How a Zeeman field on C2 polarizes the rest of [NH₂CHCHCHOH]⁺

C₃H₆NO⁺ is the planar all-trans zigzag NH₂–CH–CH–CH–OH, numbered 1 to 5 in that order. Its chain bonds lie in the yz plane at ±30° to +y, with the even atoms towards +z, and all its angles are 120°, with the zigzag continued by the H on O5. It has N1–C2 = 1.32, C2–C3 = 1.41, C3–C4 = 1.38, C4–O5 = 1.30, N–H = 1.01, C–H = 1.09 and O–H = 0.97 Å. Ĥ is the Coulomb Hamiltonian of 6 π electrons (32 more are frozen) in 5 orbitals: π₁² π₂² π₃² of Hartree–Fock (RHF) in cc-pVDZ, and the 2 virtual π combinations closest to the STO-3G space. Its rounded integrals define a finite-basis problem, not the continuum one. Energies are in Eh, with totals counted from E(RHF) = −246.193 Eh. The Fock levels are π₁ −0.788 (69% on O5), π₂ −0.722 (59% on N1), π₃ −0.540 (50% on C3), π₄ −0.046 (40% on C2) and π₅ 0.155 (39% on C3). Percentages are uncertified weights of orbitals on atoms and, below, of vectors in excitations i → a of the RHF determinant (only the largest are listed).

ψ is the lowest of 50 ¹A′ states (in Cs), with energy E₀. Let O_b be the π spin S_z on atom b, in Löwdin-orthogonalized projections of the valence STO-3G functions. Adding −εO_a to Ĥ, where a is C2, changes ⟨O_b⟩ by εR_b to first order. Bound R_b, first when b is O5. Bounds are rounded outwards. Widths are taken from the printed bounds; other table entries, intermediate steps and diagnostics use unrounded values.

As an exception, the self-response's ratio to the uncoupled one comes from the printed numbers. Its range is rounded outwards.

R_b = 2⟨f|K⁻¹|g⟩, where K = Ĥ − E₀, and f and g are O_aψ and O_bψ, both triplets. An untimed diagonalization, then verified, supplies ψ and the gap in K ⪰ Δ for each symmetry in which f has a part:
symmetry | states | lowest state | Δ | f consists of | ‖f‖ | ‖g‖ | ⟨f, g⟩
³A′ | 45 | 94% π₃ → π₄ | 0.186 | 53% π₂ → π₄ and 34% π₂ → π₅ | 0.3676 | 0.2302 | −0.0037

For any x and y, with residuals r = f − Kx and s = g − Ky, J = ⟨f, y⟩ + ⟨x, s⟩ is off by ⟨r|K⁻¹|s⟩. As ‖2K⁻¹ − 1/Δ‖ ≤ 1/Δ, R_b lies in 2J + (⟨r, s⟩ ± ‖r‖‖s‖)/Δ (Barnsley–Robinson). With x = y = 0 this is (−0.003715 ± 0.3676×0.2302)/0.186 ≈ [−0.48, 0.44]. Taking x = f/ω, with f's mean excitation energy ω = 0.340, and y likewise, gives −0.0382 + (−0.0008954 ± 0.09139×0.05759)/0.186 ≈ [−0.072, −0.014]. Later rows make J stationary in larger spaces: the span of O_cψ over all atoms c, or excitations of the determinant. Widths are relative to the uncertified R_b = −0.0440.
x and y | dimension | ms | 2J | centre shift | ± | R_b | relative width | R_a
x = y = 0 | 0 | 0.3 | 0 | −0.02 | 0.455 | [−0.48, 0.44] | 2090% | [0.00, 1.46]
x ∝ f, y ∝ g | 1 | 0.2 | −0.0382 | −0.0048 | 0.0283 | [−0.072, −0.014] | 132% | [0.794, 0.885]
span of all O_cψ | 4 | 0.3 | −0.0413 | −0.0042 | 0.0172 | [−0.063, −0.028] | 80% | [0.801, 0.878]
singles | 6 | 0.2 | −0.042 | −0.006 | 0.106 | [−0.16, 0.06] | 500% | [0.75, 1.12]
up to doubles | 24 | 0.3 | −0.044 | −0.001 | 0.092 | [−0.14, 0.05] | 432% | [0.77, 1.10]
up to triples | 42 | 0.2 | −0.043956 | −0.000017 | 0.000134 | [−0.04411, −0.04383] | 0.64% | [0.82463, 0.82494]

The 4 vectors made from the correlated ψ give an interval 5.4 times narrower than the 24 excitations of the determinant.

For all atoms, beside the uncertified sum over uncoupled RHF orbitals:
b | bonds from C2 | ⟨f, g⟩ | uncoupled | x ∝ f, y ∝ g | span of all O_cψ | up to triples | first of all the trial spaces to fix the sign
C2 | 0 | 0.1351 | 0.305 | [0.794, 0.885] | [0.801, 0.878] | [0.82463, 0.82494] | x ∝ f, y ∝ g
N1 | 1 | −0.0838 | −0.156 | [−0.587, −0.501] | [−0.564, −0.511] | [−0.53109, −0.53073] | x ∝ f, y ∝ g
C3 | 1 | −0.0438 | −0.092 | [−0.259, −0.162] | [−0.235, −0.171] | [−0.19701, −0.19638] | x ∝ f, y ∝ g
C4 | 2 | −0.0038 | −0.039 | [−0.12, 0.03] | [−0.088, −0.018] | [−0.05367, −0.05276] | span of all O_cψ
O5 | 3 | −0.0037 | −0.018 | [−0.072, −0.014] | [−0.063, −0.028] | [−0.04411, −0.04383] | x ∝ f, y ∝ g

Alternation of the sign with the number of bonds provably fails at C4. By the best bounds on R_a, the self-response is 2.70 to 2.71 times the uncoupled one.